Delsarte–Yudin bounds for 100 particles on the sphere S² with the inverse-cube repulsion 1/r³

N = 100 classical particles lie on the unit sphere in ℝ³, and r is the chord between two. The energy E sums 1/r³ over all 4950 pairs, and E₀ is its minimum.

Bounds are rounded outwards (lower ones down, upper ones up). Gaps come from the printed bounds, and shares of the gap are rounded so that they add up.

With t = x·y = 1 − r²/2, a pair has f(t) = 1/(2 − 2t)^(3/2). The zonal polynomials of S² are P₁ = t, P₂ = (3t² − 1)/2, P₃ = (5t³ − 3t)/2, P₄ = (35t⁴ − 30t² + 3)/8, P₅ = (63t⁵ − 70t³ + 15t)/8, P₆ = (231t⁶ − 315t⁴ + 105t² − 5)/16, … By the addition theorem, each structure factor S_k = 1 + (1/50) Σ_pairs P_k(t) is a sum of squares. For h = Σ c_k P_k,
E = 5000 c₀ − 50 h(1) + Σ_pairs (f − h) + 50 Σ_(k≥1) c_k S_k,
so E₀ ≥ 5000 c₀ − 50 h(1) if h ≤ f and c₁, c₂, … ≥ 0.

Where should h touch f? The uniform moments are ⟨t^j⟩ = 0, 1/3, 0, 1/5, 0, 1/7, 0, 1/9, 0, … If S₁ to S_m vanished, a particle's 99 partners would have Σ t^j = 100⟨t^j⟩ − 1 = −1, 97/3, −1, 19, −1, 93/7, −1, 91/9, −1, … up to j = m. Rule m, the Gauss or Radau quadrature for these sums, puts w partners at each root t of a polynomial. As f's derivatives are nonnegative, its Hermite interpolant there is an h ≤ f. Each has c_k ≥ 0, and proves E₀ ≥ 50 Σ w f. The last column is the rule's own 1 + Σ w P_(m+1)(t), which no real configuration can make negative. The table skips some m, and its entries are calculated from the unrounded t and w.
m | polynomial | t (w) | f(t) | lower bound | S_(m+1)
1 | 99t + 1 | −0.010 (99) | 0.3483 | 1723 | −48
2 | (t + 1)(147t − 47) | −1 (24.74), 0.320 (74.26) | 0.1250, 0.6301 | 2494 | −53
3 | 144t² + 3t − 47 | −0.582 (49.47), 0.561 (49.53) | 0.1777, 1.215 | 3449 | −37
4 | (t + 1)(235t² − 88t − 47) | −1 (10.99), −0.298 (50.7), 0.672 (37.31) | 0.1250, 0.2392, 1.883 | 4187 | −39
5 | 455t³ + 15t² − 267t − 3 | −0.777 (27.46), −0.011 (43.95), 0.755 (27.58) | 0.1492, 0.3477, 2.923 | 5000 | −30
7 | 147t⁴ + 7t³ − 123t² − 3t + 12 | −0.863 (17.18), −0.348 (32.21), 0.324 (32.22), 0.840 (17.39) | 0.1391, 0.2259, 0.6355, 5.515 | 6303 | −26
12 | degree 7 | −1 (2), −0.857 (11.73), −0.547 (18.69), −0.134 (21.94), 0.301 (20.87), 0.674 (15.76), 0.913 (8.02) | 0.1250, 0.1397, 0.1837, 0.2927, 0.6053, 1.895, 13.90 | 8280 | −19
16 | degree 9 | −1 (1.17), −0.915 (7.02), …, 0.509 (14.2), 0.759 (10.6), 0.927 (6.1) | 0.1250, 0.1334, …, 1.028, 2.988, 17.91 | 8722.2 | −7.8
17 | degree 9 | −0.971 (3.68), −0.851 (8.22), …, 0.526 (13.41), 0.764 (10.21), 0.927 (6.01) | 0.1278, 0.1404, …, 1.082, 3.081, 18.11 | 8736.6 | 0
The rule for m = 18 is the same. Rule 17 has S₁₉ = 21, S₂₀ = 2.0, S₂₁ = −8.5, S₂₂ = 1.1, S₂₃ = −1.6.

For an explicit h of degree 5, round the nodes to −0.8, −0.8, 0, 0, 0.8, 0.8 (doubled where h is tangent). Calculated unrounded and shown to 4 decimals, f's divided differences are
order 0: 0.1464, 0.1464, 0.3536, 0.3536, 3.9528, 3.9528
order 1: 0.122, 0.2589, 0.5303, 4.4991, 29.6464
order 2: 0.1712, 0.3392, 4.961, 31.434
order 3: 0.2101, 2.8886, 33.0913
order 4: 1.6741, 18.8767
order 5: 10.7517
h = 0.1464 + 0.122(t + 0.8) + 0.1712(t + 0.8)² + 0.2101(t + 0.8)²t + 1.6741(t + 0.8)²t² + 10.7517(t + 0.8)²t²(t − 0.8)
= 0.3536 + 0.5303t − 3.9261t² − 3.9925t³ + 10.2754t⁴ + 10.7517t⁵
= 1.0999 + 2.7427 P₁ + 3.2542 P₂ + 3.1815 P₃ + 2.3487 P₄ + 1.3653 P₅.
Here f − h = (t + 0.8)²t²(t − 0.8)² f⁽⁶⁾(ξ)/720 ≥ 0, h(1) = 13.9923 and E₀ ≥ 4799.

Rule 17 violates S₂₁ ≥ 0. Linear programs go further, with h ≤ f proved in interval arithmetic.
degree | k > 17 held at S_k ≈ 0 | nearest shells t (w) with w ≥ 0.01, uncertified | lower bound | next S_k ≤ −0.002 (k ≤ 44) | seconds
21 | 21 | 0.53 (13.16), 0.765 (10.14), 0.928 (6) | 8738.6 | S₂₂ = −6.1 | 0.2
22 | 20, 21, 22 | 0.531 (13), 0.765 (10.1), 0.928 (6) | 8739.1 | S₂₃ = −9.2 | 0.2
23 | 21, 22, 23 | 0.543 (11.93), 0.767 (9.94), 0.928 (5.98) | 8742.0 | S₂₄ = −6.3 | 0.2
24 | 20, 21, 22, 23, 24 | 0.555 (10.45), 0.768 (9.8), 0.928 (5.96) | 8743.7 | S₂₅ = −10 | 0.2
44 | 20, 21, 22, 23, 24, 25, 26, 27, 28, 29, 30, 31, 34, 35, 36, 39, 40, 41, 42, 43, 44 | 0.724 (5.55), 0.792 (5.44), 0.928 (5.84) | 8755.9 | – | 0.4

The best of 1000 numerical descents has, numerically, the point group T, 9 kinds of site and the Delaunay coordinations 5 (×12), 6 (×88), with t from −0.998 to 0.938. Its verified energy gives 8755.9 ≤ E₀ ≤ 8800.3. Relative to the upper bound, the gap is 80% at degree 1, 72% at 2, 61% at 3, 52% at 4, 43% at 5, 28% at 7, 5.9% at 12, 0.89% at 16, 0.72% at 17, 0.70% at 21, 0.70% at 22, 0.66% at 23, 0.64% at 24 and 0.50% at 44.

Of the remaining gap of 44.4, Σ (f − h) supplies 48.7% (all shares are uncertified, and from unrounded values). Here the trial's pairs are assigned to the relaxed optimum's nearest shell in t, for the first 7 of 20:
r | partners, relaxed | partners, trial | share of gap
0.378 | 5.84 | 6.12 | 47.0%
0.646 | 5.44 | 5.28 | 0.9%
0.742 | 5.55 | 5.76 | 0.5%
0.963 | 9.77 | 9.84 | 0.3%
1.078 | 5.05 | 5.28 | under 0.1%
1.230 | 6.46 | 4.8 | under 0.1%
1.276 | 6.46 | 8.52 | under 0.1%
The S_k supply 51.3%, with 24.7% from those that the next table leaves out. Forbidding P_k at degree 44 adds the last column to the relative gap. A 0 means zero within the solvers' tolerance.
k | c_k | relaxed S_k | trial S_k | share of gap | loss
1 | 6.90 | 0 | 0 | 0% | 90%
2 | 9.51 | 0 | 0 | 0% | 76%
14 | 0.977 | 0 | 0.075 | 8.3% | 2.7%
15 | 0.517 | 0 | 0.031 | 1.8% | 1.5%
16 | 0.222 | 0 | 0.010 | 0.2% | 0.58%
17 | 0.0623 | 0 | 1.1 | 8.1% | 0.12%
18 | 0 | 7.1 | 7.2 | 0% | 0
19 | 0 | 8.7 | 5.9 | 0% | 0
20 | 0.0316 | 0 | 0.042 | 0.1% | 0.033%
22 | 0.104 | 0 | 0.69 | 8.1% | 0.11%

No slack term can exceed the gap, so a ground state has every r ≥ 0.21 (by interval bounds on the last f − h; the trial's least is 0.352) and S₁ ≤ 44.4/(50c₁) ≤ 0.13, or |Σx| ≤ 3.7.